Moment hierarchy for the mixed-spin (1/2, 3/2) Heisenberg model on the three-dimensional Lieb lattice

Spins 1/2 (A sites) and 3/2 (B sites) sit on the infinite three-dimensional Lieb lattice (a simple cubic lattice with an extra site on every bond). Its 3D cell has four sites (A, B1 to B3), and B1(0,1,0) is B1 shifted by (0,1,0) cells. Each cell's six bonds are equivalent, with J = 1: A–B1, A–B1(0,1,0), A–B2, A–B2(0,0,1), A–B3, A–B3(−1,0,0).
H = Σ J Sᵢ·Sⱼ counts each bond once, with ħ = 1. Bound the ground-state energy per site, e.

Bounds and proved ranges are rounded outwards (lower ends down, upper ends up). Gaps and percentages come from the printed numbers.

Let c be the mean of ⟨S·S⟩ over the bonds. Then e = 1.5 c. Squares give a first bound. Their four-spin terms cancel by S×S = iS, and an unbonded pair is given its extreme S·S.
Let S be A's spin, and L the sum over B1, B1(0,1,0), B2, B2(0,0,1), B3, B3(−1,0,0). For U = −10S − 0.5 L + iS×L and V = 5 + S·L,
  0 ≤ U†·U + V² = 100 + 38S·L + L².
On average S·L = 6c and L² ≤ 90, so 228c ≥ −190.
Multiplying by 0.006579 gives e ≥ −1.25001 + R, with the remainder R = −0.00002 c (rounded away from zero). Since c ≤ 3/4, R ≥ −0.00002. So e ≥ −1.2501.

Any state bounds e from above. These repeat a unit along the given cell vectors, perhaps with commuting or disjoint gates on top, so that interval arithmetic can evaluate them on the infinite lattice.
optimized unit | repeated by | e ≤
four unentangled spins | (1,0,0) (0,1,0) (0,0,1) | −1.125 + 10⁻⁶
four spins with 6 commuting gates exp(−iθSᶻSᶻ), one a bond, in local axes | (1,0,0) (0,1,0) (0,0,1) | −1.2431
one 8-site cluster | (1,1,0) (1,0,1) (0,1,1) | −1.1959
one 8-site cluster joined by two 2-site gates | (1,0,0) (0,1,1) (0,1,−1) | −1.2156

The matrix ⟨P†Q⟩ over any list of operators is positive semidefinite in every state. A ground state averaged over symmetries keeps its energy, so entries can be equated under translations and 48 point operations, and many vanish or coincide by spin symmetries and time reversal. Optimizing over the remaining entries, or moments, is a semidefinite program, whose dual certificate is verified in interval arithmetic. Lists are centred on A and B1, with 1 included, and reach is the sum of an operator's sites' distances from the centre, in bonds. For example, with A, B1, B2 as sites 0 to 2, the matrix's real part, summed over components, includes
P \ Q | S₀ | S₁ | S₂ | iS₀×S₁ | iS₀×S₂
S₀ | 3/4 | c | c | −c | −c
S₁ | c | 15/4 | ⟨S₁·S₂⟩ | c | 0
S₂ | c | ⟨S₁·S₂⟩ | 15/4 | 0 | c
iS₀×S₁ | −c | c | 0 | 15/8 − (1/2)c | (1/2)⟨S₁·S₂⟩
iS₀×S₂ | −c | 0 | c | (1/2)⟨S₁·S₂⟩ | 15/8 − (1/2)c

rung | operators added (how many at each centre) | moments | e ≥ | relative gap to −1.2431 | seconds
1 | Sᵢ to reach 1 (7+3) | 4 | −2.5156 | 102% | <0.1
2 | Sᵢ to reach 5 (139+95) | 89 | −2.5156 | 102% | 0.4
3 | Sᵢ·Sⱼ on bonds to reach 9 (150+114) | 204 | −1.5163 | 22% | 1
4 | Sᵢ×Sⱼ on bonds to reach 5 (42+22) | 262 | −1.3583 | 9.3% | 2
5 | rank-2 SᵢSⱼ on bonds to reach 9 (150+114) | 432 | −1.3583 | 9.3% | 3
6 | products of spins two steps apart to reach 2 (63+33) | 787 | −1.2460 | 0.23% | 3
7 | three-spin products to reach 5 (84+124) | 1361 | −1.2453 | 0.18% | 7
8 | Sᵢ·Sⱼ on bonds to reach 11 (228+228); Sᵢ×Sⱼ on bonds to reach 9 (150+114); rank-2 SᵢSⱼ on bonds to reach 11 (228+228); products of spins two steps apart to reach 4 (153+123); three-spin products to reach 6 (204+164) | 2770 | −1.2452 | 0.17% | 54
Rank 2 is the symmetric traceless part of the tensor product, and pairs two steps apart get all three products. Three-spin products live on connected triples, as Sᵢ(Sⱼ·Sₖ) and Sᵢ·(Sⱼ×Sₖ). The levels of a six-arm star require 6c ≥ −5, but rungs 1, 2, 3, 4 and 5 have −10.062, −10.062, −6.065, −5.433 and −5.433. Rung 6 has −4.984.

Starting from rung 7's −1.2453, each group of operators is either dropped or extended by one shell, and the extensions' gains were used to choose rung 8:
operators | e ≥ if dropped | next reach (how many) | moments | e ≥ if extended
Sᵢ | −1.2465 | 6 (177+201) | 1604 | −1.2453
Sᵢ·Sⱼ on bonds | −1.2454 | 11 (228+228) | 1497 | −1.2453
Sᵢ×Sⱼ on bonds | −1.2497 | 7 (72+72) | 1361 | −1.2453
rank-2 SᵢSⱼ on bonds | −1.2453 | 11 (228+228) | 1763 | −1.2453
products of spins two steps apart | −1.2460 | 4 (153+123) | 1717 | −1.2452
three-spin products | −1.2460 | 6 (204+164) | 1965 | −1.2452
Dropping Sᵢ×Sⱼ on bonds costs most, 0.0044 or 200% of that rung's gap. Adding Sᵢ·Sⱼ on bonds gained 0.9993 at first, but only 0.0001 of that is lost by dropping them now.

Rung 8 raises the −1.2501 worked out above to −1.2452, with a separate certificate that isn't printed. So −1.2452 ≤ e ≤ −1.2431, which is 0.1181 to 0.1202 below the unentangled state's −1.125. Quantum Monte Carlo on 864 sites at temperature 1/20 gives an uncertified −1.2447 ± 0.0003. Minimizing and maximizing a mean under rung 7 and e ≤ −1.2431 bounds it too.
symmetry-averaged mean | rung 8, uncertified | proved range
S·S on A–A(1,0,0) (2 steps) | 0.212 | 0.199 to 0.224
S·S on A–B1(1,0,0) (3 steps) | −0.672 | −0.699 to −0.644
S·S on A–B1(0,−1,0) (3 steps) | −0.672 | −0.709 to −0.633
S·S on A–A(1,1,0) (4 steps) | 0.204 | 0.182 to 0.227
S·S on A–A(2,0,0) (4 steps) | 0.204 | 0.166 to 0.241